A random-field ferromagnet on the square lattice, repeating every 36 sites

The infinite square lattice consists of the integer points (x, y), with metric R² = x² + y². Spins σ = ±1 have H = −Σ J σσ′ − Σ η σ, with bonds on the pairs at R² = 1. The couplings have periods (6,0) and (0,6). Counting x from 0 along each row, the rows y = 0 to 5 of a cell are abcdef, ghijkl, mnopqr, stuvwx, yzABCD, FGKLMN. Two letters name a bond, which may cross into the next cell. Unless listed, J = 1 and η = 0.

Sample 1: η = −1 on f, h, k, v; η = 1 on a, c, n; η = −2 on i, l, u, z; η = 2 on j, N; η = −3 on b, g, B, M; η = 3 on q, t, D; η = −4 on A, C; η = 4 on G.
Sample 2: η = −1 on w; η = 1 on j, p; η = −2 on x, A; η = 2 on t, v, G; η = −3 on d, u, C, D, L; η = 3 on b, l, r, s; η = −4 on e, y; η = 4 on h, k, o.
Sample 3: η = −1 on b, m, o, r, v, y; η = 1 on n, s, B, F; η = 2 on i; η = −3 on a, e, K, L; η = 3 on g, h, k, u, x, D, M, N; η = −4 on c, j, q, A, C; η = 4 on l, t, z.
Sample 4: η = −1 on a, g, m, y, F, G; η = 1 on f, s, u, v, A; η = −2 on l, q, w; η = −3 on c; η = 3 on r; η = −4 on t, x, B, K; η = 4 on L, N.

Bound each sample's ground-state energy per cell, E₀, over all configurations of the infinite lattice.

Per cell, E = −S + 2W, where S is the sum of the strengths |J| and |η|, and W is that sum over the broken (positive) terms. A path of bonds between opposite fields, written [a…b], must break a bond or an end's field. If such paths are weighted so that those through each term add to at most its strength, their total weight is at most W. Those tried here repeat no letter and have at most 6 terms.

Sample 1 has S = 124. Its shortest candidates have 3 terms ([CD], [MN], [ab], [af], [ag], [bG], [bc], [ci], [fN], [hn], [ij], [jk], [kq], [tu], [tz], [zG]), and the best weights give W ≥ 12. Breaking bG, fN, hn, ij, tu, tz, zG, CD, MN, a, c, k in every cell (a single letter is a field) would pay for these, but gives [gmn] no break. Allowing up to 4, 5 terms (54, 209 candidates) gives 18, 20.
The certificate puts weight 1 on [ab], [bG], [ci], [fN], [hn], [ij], [jk], [tz], [tu], [zG], [CD], [MN], [lkq], [qwC], [qpv], [AKG], [gmst], [gaFG], [lrxD], [AzyD]. So E₀ ≥ −124 + 2·20 = −84.
Setting σ = −1 on the whole cell breaks a, c, j, n, q, t, D, G, N, so W = 20 and E₀ = −84. The shortest paths proved 60% of W.

Sample 2 has S = 132. Its shortest candidates have 3 terms ([dj], [ek], [ou], [rx], [sx], [sy], [tu], [uv], [vw]), and the best weights give W ≥ 9. Breaking dj, ek, ou, rx, sx, sy, tu, uv, vw in every cell would pay for these, but gives [bcd] no break. Allowing up to 4, 5, 6 terms (48, 159, 516 candidates) gives 16, 19, 20.
The certificate puts weight 1 on [dj], [ek], [ou], [rx], [sy], [sx], [tu], [uv], [vw], [tzA], [yzG], [bGKL], [bcKA], [bafe], [dcio], [lfND], [pvBC], [rqwC], [hgaFy], [CMNFG]. So E₀ ≥ −132 + 2·20 = −92.
Setting σ = +1 only on b, g, h, i, j, k, l, m, n, o, p, q, r, s, t breaks ab, ag, bc, bG, ci, dj, ek, fl, ou, pv, qw, rx, sx, sy, tu, tz, v, G, so W = 20 and E₀ = −92. The shortest paths proved 45% of W.

Sample 3 has S = 152. Its shortest candidates have 3 terms ([AB], [BC], [BL], [CD], [CM], [LM], [aF], [ag], [bh], [ci], [eM], [ek], [gm], [ij], [io], [jk], [kq], [lr], [mn], [ms], [no], [ou], [rx], [sy], [uA], [uv], [vB], [yD], [yF], [yz], [zA]), and the best weights give W ≥ 20. Breaking ag, aF, bh, ci, ek, eM, ij, jk, kq, uv, uA, zA, CD, CM, LM, m, o, r, y, B in every cell would pay for these, but gives [afl] no break. Allowing up to 4, 5 terms (100, 390 candidates) gives 26, 27.
The certificate puts weight 1 on [ag], [bh], [ci], [ek], [eM], [gm], [ij], [jk], [kq], [lr], [ou], [sy], [uA], [uv], [zA], [AB], [CM], [CD], [LM], [aFN], [afl], [efN], [qrx], [xwC], [zGK], [cbGF], [jpon]. So E₀ ≥ −152 + 2·27 = −98.
Setting σ = −1 only on a, b, c, d, e, j, p, q, v, w, A, B, C, K, L breaks af, ag, aF, bh, bG, ci, ef, ek, eM, ij, jk, kq, op, qr, uv, uA, wx, zA, CD, CM, GK, LM, m, o, r, y, B, so W = 27 and E₀ = −98. The shortest paths proved 74% of W.

Sample 4 has S = 119. Its shortest candidates have 3 terms ([AB], [AK], [BL], [FN], [KL], [af], [fl], [lr], [mr], [ms], [qr], [rx], [st], [sx], [sy], [tu], [vB], [vw]), and the best weights give W ≥ 11. Breaking tu, BL, FN, KL, f, r, s, v, A in every cell would pay for these, but gives [afN] no break. Allowing up to 4, 5, 6 terms (53, 166, 497 candidates) gives 14, 15, 16.
The certificate puts weight 1 on [af], [mr], [qr], [rx], [sx], [tu], [vw], [AB], [BL], [FN], [KL], [cdL], [lfN], [xDN], [BCMN], [lkeML]. So E₀ ≥ −119 + 2·16 = −87.
Setting σ = +1 only on L, M, N breaks dL, eM, fN, BL, CM, DN, FN, KL, f, r, s, u, v, A, so W = 16 and E₀ = −87. The shortest paths proved 69% of W.

All this took 0.2 s, with the cell's paths already listed.